Random isotopes in a harmonic honeycomb lattice with second neighbours: the zero-point energy

Atoms of mass 1 on the infinite honeycomb lattice with second neighbours (short bonds to first and long bonds to second neighbours) have one displacement x each. A site has 3 short bonds and 6 long bonds. A bond costs ½K(x_i − x_j)², with K = 2 (short) and 1 (long), and each site has a tether 4x². Independently, with probability 1/2, each atom has its mass multiplied by 4.
Bound the quantum ground-state energy per atom, e, with ħ = 1.

Bounds and ranges, including those in percent, are rounded outwards (lower ends down, upper ends up). Gaps and other percentages come from the printed bounds.

Let ξ = 1 or 1/4 be the factor on an atom's inverse mass, so that ξ_k = ⟨ξᵏ⟩ = 5/8, 17/32, 65/128, 257/512. With D the force-constant matrix in mass-weighted coordinates, e = ½ tr √D per atom. This is 2.221152 to 2.221153 if every ξ = 1, and 1.110576 to 1.110577 if every ξ = 1/4. It is jointly concave in the ξ's and, as a trace norm, jointly convex in their square roots. By Jensen's inequality, the uniform crystal with ξ = 5/8 gives e ≤ 1.7560, and that with ξ = 9/16 = ⟨√ξ⟩² gives e ≥ 1.6658. The latter is also the energy of two pure domains, up to rounding.

At most μ₀ = 1 mode per atom can have ω > 0. The moments μ_k = tr Dᵏ per atom are sums over closed walks on the atoms. Staying has the weight 20/m, and stepping along a bond −K/m. Using one atom j times brings a factor ξ_j:
μ₁ = 20ξ₁ = 25/2
μ₂ = 400ξ₂ + 18ξ₁² = 7025/32
μ₃ = 8000ξ₃ + 1080ξ₁ξ₂ − 84ξ₁³ = 563275/128
μ₄ = 160000ξ₄ + 28800ξ₁ξ₃ + 14454ξ₂² − 6180ξ₁²ξ₂ + 456ξ₁⁴ = 47267603/512

Now 2e sums ω over the modes, and μ_k sums ω²ᵏ. By Hölder's inequality, e ≤ ½√(μ₀μ₁) ≤ 1.7678 and e ≥ ½√(μ₁³/μ₂) ≥ 1.4913. Polynomials that are nonnegative for ω ≥ 0 and have no odd power beyond ω, summed over the modes, do better:
(ω − 2)²(ω − 5)²(ω² + 14ω + 59) = ω⁶ − 68ω⁴ + 2211ω² − 6860ω + 5900 ≥ 0, so 13720e ≤ 5900μ₀ + 2211μ₁ − 68μ₂ + μ₃, or e ≤ 1.6772.
ω(ω − 3)²(ω − 5)²(79ω³ + 1264ω² + 7201ω + 15360) = 79ω⁸ − 5597ω⁶ + 145549ω⁴ − 2066175ω² + 3456000ω ≥ 0, so 6912000e ≥ 2066175μ₁ − 145549μ₂ + 5597μ₃ − 79μ₄, or e ≥ 1.6220.

Such polynomials with n double roots need the moments up to μ_2n, and the best roots are Gauss nodes. The moments are exact, from an expansion in the fluctuations of ξ with the listed number of terms.
n | μ_2n/μ_(2n−1) | terms | e ≥ | e ≤ | gap/upper bound | seconds from n − 1 to n
2 | 21.0 | 1335 | 1.6439 | 1.6697 | 1.5% | 0.005
3 | 21.6 | 14302 | 1.6637 | 1.6671 | 0.20% | 0.02
4 | 22.0 | 136973 | 1.66553 | 1.66664 | 0.067% | 0.2
5 | 22.2 | 1246203 | 1.666392 | 1.666552 | 0.0096% | 3
In all, 1.666392 ≤ e ≤ 1.666552.

The random mixture lies 0.031% to 0.042% above two pure domains, so zero-point motion strictly favours demixing. At other probabilities, with n = 4 or the domains for the lower bound:
probability | μ₁ | μ₂ | e ≥ | e ≤ | excess over domains
0.1 | 18.5 | 377.90125 | 2.110135 | 2.110363 | 0.001% to 0.013%
0.25 | 16.25 | 318.13 | 1.94360 | 1.94408 | 0.004% to 0.030%
0.75 | 8.75 | 122.20 | 1.38822 (domains) | 1.38878 | at most 0.041%
0.9 | 6.5 | 64.40125 | 1.221633 (domains) | 1.221920 | at most 0.024%